Matching powers in a factorization for a sech-type well in two-dimensional hyperbolic space

A particle in two-dimensional hyperbolic space of curvature −1 has H = −∇² + V with V = 9 sech²r − 18 sech⁴r − 9 sech⁶r (ħ²/2m = 1), where r is the distance from a fixed point. E₀ is its lowest energy. Choose the factorization so as to cancel as much of V as possible. Does it give E₀ exactly?

Bounds are rounded outwards (lower ones down, upper ones up). Percentages come from the rounded numbers as printed.

The ground state has no node, so work among radial states. Here ∇²ψ = ψ″ + ψ′ coth r, with weight sinh r. Put y = sech²r ∈ (0, 1], so that y′ = −2y tanh r, tanh²r = 1 − y and V = 9y − 18y² − 9y³.

For real W(r), integrating ‖ψ′ + Wψ‖² by parts gives H = A†A + U, with A = d/dr + W and U = V + div W − W², where div W = W′ + W coth r. As A†A ≥ 0, E₀ ≥ inf U, and a number lies under U if the difference can be written with no negative term. Take W = (b + ay) tanh r, and cancel the coefficients in U of
  y³: a² − 9 = 0, take a = 3
  y²: −a² + 2ab + 3a − 18 = 6b − 18 = 0, so b = 3

With W = (3 + 3y) tanh r,
  div W = 3 + 9y² and W² = 9 + 9y − 9y² − 9y³
  U = −6
is constant. A annihilates χ = exp(−∫W), and W → 3 as r → ∞, so χ is normalizable. So E₀ = −6 exactly.

For comparison: the state ψ = (sech r)^a has ⟨yⁿ⁺¹⟩/⟨yⁿ⟩ = (2a + 2n − 1)/(2a + 2n + 1), and kinetic energy 2a²/(2a + 1). So ⟨H⟩ = 2a²/(2a + 1) + 9(2a − 1)/(2a + 1) − 18(2a − 1)/(2a + 3) − 9(2a − 1)/(2a + 5), which has a minimum near a = 5.15, and a = 5 gives E₀ ≤ 50/11 + 81/11 − 162/13 − 27/5 = −4256/715 < −5.9524. That is too high by 0.76% of the binding energy (6.25 below the continuum at 1/4).